The first gap of a non-separable three-dimensional optical lattice, without searching the zone

An atom in the infinite continuum has H = −(∂x² + 2∂y² + 2∂z²) + V, of period 2π in each coordinate, with

V = −2.5 C₁ − 3 C₂ − 2 C₃ − C₄ + 0.6 C₅ − 0.2 C₆ − 0.6 C₇ + 0.8 C₈
C₁ = cos x
C₂ = cos y
C₃ = cos z
C₄ = cos 2x
C₅ = cos x cos y
C₆ = cos 2y
C₇ = cos y cos z
C₈ = cos x cos 2z

All quantities are dimensionless, and Eₙ(k) is the nth Bloch level. Bound Δ = min E₂(k) − max E₁(k).

Bounds are rounded outwards (lower ones down, upper ones up). Percentages and bounds on Δ come from the printed numbers.

First compare with separable potentials. For factors in [−1, 1], a product falls short of 1 by at most the sum of their shortfalls, and is at most the mean of their squares. Both bounds are exact at the origin:

−1 + cos x + cos y ≤ C₅ ≤ 1/2 + (1/4) cos 2x + (1/4) cos 2y
−1 + cos y + cos z ≤ C₇ ≤ 1/2 + (1/4) cos 2y + (1/4) cos 2z
−1 + cos x + cos 2z ≤ C₈ ≤ 1/2 + (1/4) cos 2x + (1/4) cos 4z
V ≥ V₋ = −1.7 − 1.1 cos x − cos 2x − 2.4 cos y − 0.35 cos 2y − 2 cos z + 0.65 cos 2z
V ≤ V₊ = 1.3 − 2.5 cos x − 0.65 cos 2x − 3.6 cos y − 0.05 cos 2y − 2.6 cos z + 0.2 cos 4z

Their bands are sums of one-dimensional bands, whose edges are periodic or antiperiodic levels. Leaving out the constants:

axis | V₋: band 1 starts above | V₋: band 2 starts above | V₊: band 1 ends below
x | −0.754 | 0.746 | −1.719
y | −1.094 | 1.337 | −1.846
z | −0.670 | 0.997 | −1.107

So E₁ ≤ 1.3 − 1.719 − 1.846 − 1.107 = −3.372 and, exciting along x, E₂ ≥ −1.7 + 0.746 − 1.094 − 0.67 = −2.718. That proves Δ ≥ 0.654.

Next put walls at x, y, z = ±π. Every Bloch state is allowed by free (Neumann) walls, and every state within hard (Dirichlet) walls obeys any Bloch condition. So at all k, E₂ is at least the second free level N₂, and E₁ at most the first hard level D₁. The box's states separate by parity. Term by term V ≥ −(2.5×1 + 3×1 + 2×1 + 1×1 + 0.6×1 + 0.2×1 + 0.6×1 + 0.8×1) = −10.7, and subdividing the cell proves V ≥ v = −7.96.

The factor cosⁿ(x/2) vanishes on the walls, and has ⟨−∂x²⟩ = n²/(8n − 4) and ⟨cos hx⟩ = n!²/[(n − h)!(n + h)!]. The product with n = 5, 3 and 2 has kinetic energy 25/36 + 9/10 + 2/3, and ⟨C₁⟩ = 5/6, ⟨C₂⟩ = 3/4, ⟨C₃⟩ = 2/3, ⟨C₄⟩ = 10/21, ⟨C₅⟩ = 5/8, ⟨C₆⟩ = 3/10, ⟨C₇⟩ = 1/2 and ⟨C₈⟩ = 5/36. So D₁ ≤ −3.755, which with the bound from V₋ gives Δ ≥ 1.037.

N₂ is the least of the second all-even free level and the other parities' lowest ones.

In large bases of sines and cosines, Ritz's method and a Schur complement, with V ≥ −7.96 on the omitted functions, give:

walls | first function | its energy | lowest level | second level
free | 1 | 0 | [−3.924, −3.923] | [−0.983, −0.982]
free | sin(z/2) | 1.5 | [−1.99605, −1.99604] | –
free | sin(y/2) | 2 | [−1.239, −1.238] | –
free | sin(x/2) | 1.5 | [−1.626, −1.625] | –
free | sin(y/2) sin(z/2) | 3.35 | [0.395, 0.396] | –
free | sin(x/2) sin(z/2) | 3 | [0.585, 0.586] | –
free | sin(x/2) sin(y/2) | 3.65 | [1.358, 1.359] | –
free | sin(x/2) sin(y/2) sin(z/2) | 5 | [3.198, 3.199] | –
hard | cos(x/2) cos(y/2) cos(z/2) | −2.5 | [−3.84318, −3.84317] | –

So N₂ ≥ −1.99605, from the sin(z/2) level, D₁ ≤ −3.84317, and Δ ≥ 1.84712. Conversely, E₂ ≤ −1.99604 at k = (0, 0, 1/2) and E₁ ≥ −3.84318 at (1/2, 1/2, 1/2), so Δ ≤ 1.84714. Reflected in the walls, a box's states are Bloch states, and here the walls lose nothing within the precision. Smaller bases, with at least one function for each level, fall short of that upper bound on Δ as follows.

kinetic energy up to | free functions | N₂ ≥ | D₁ ≤ | Δ ≥ | relative shortfall | time
1 | 9 | −7.02 | −2.49 | −4.53 | 345% | 40 ms
2.5 | 19 | −5.81 | −2.49 | −3.32 | 280% | 80 ms
5 | 45 | −3.91 | −3.17 | −0.74 | 140% | 44 ms
10 | 102 | −2.11 | −3.80 | 1.69 | 8.5% | 40 ms
20 | 251 | −1.9967 | −3.8423 | 1.8456 | 0.083% | 66 ms
40 | 652 | −1.99606 | −3.84317 | 1.84711 | 0.0016% | 0.1 s

Moving one pair of walls to 0 and 2π gives N₂ ≥ −3.922 and D₁ ≤ −1.567 for x; N₂ ≥ −3.898 and D₁ ≤ −1.157 for y; N₂ ≥ −3.871 and D₁ ≤ −1.957 for z. Each of these fails to separate the bands.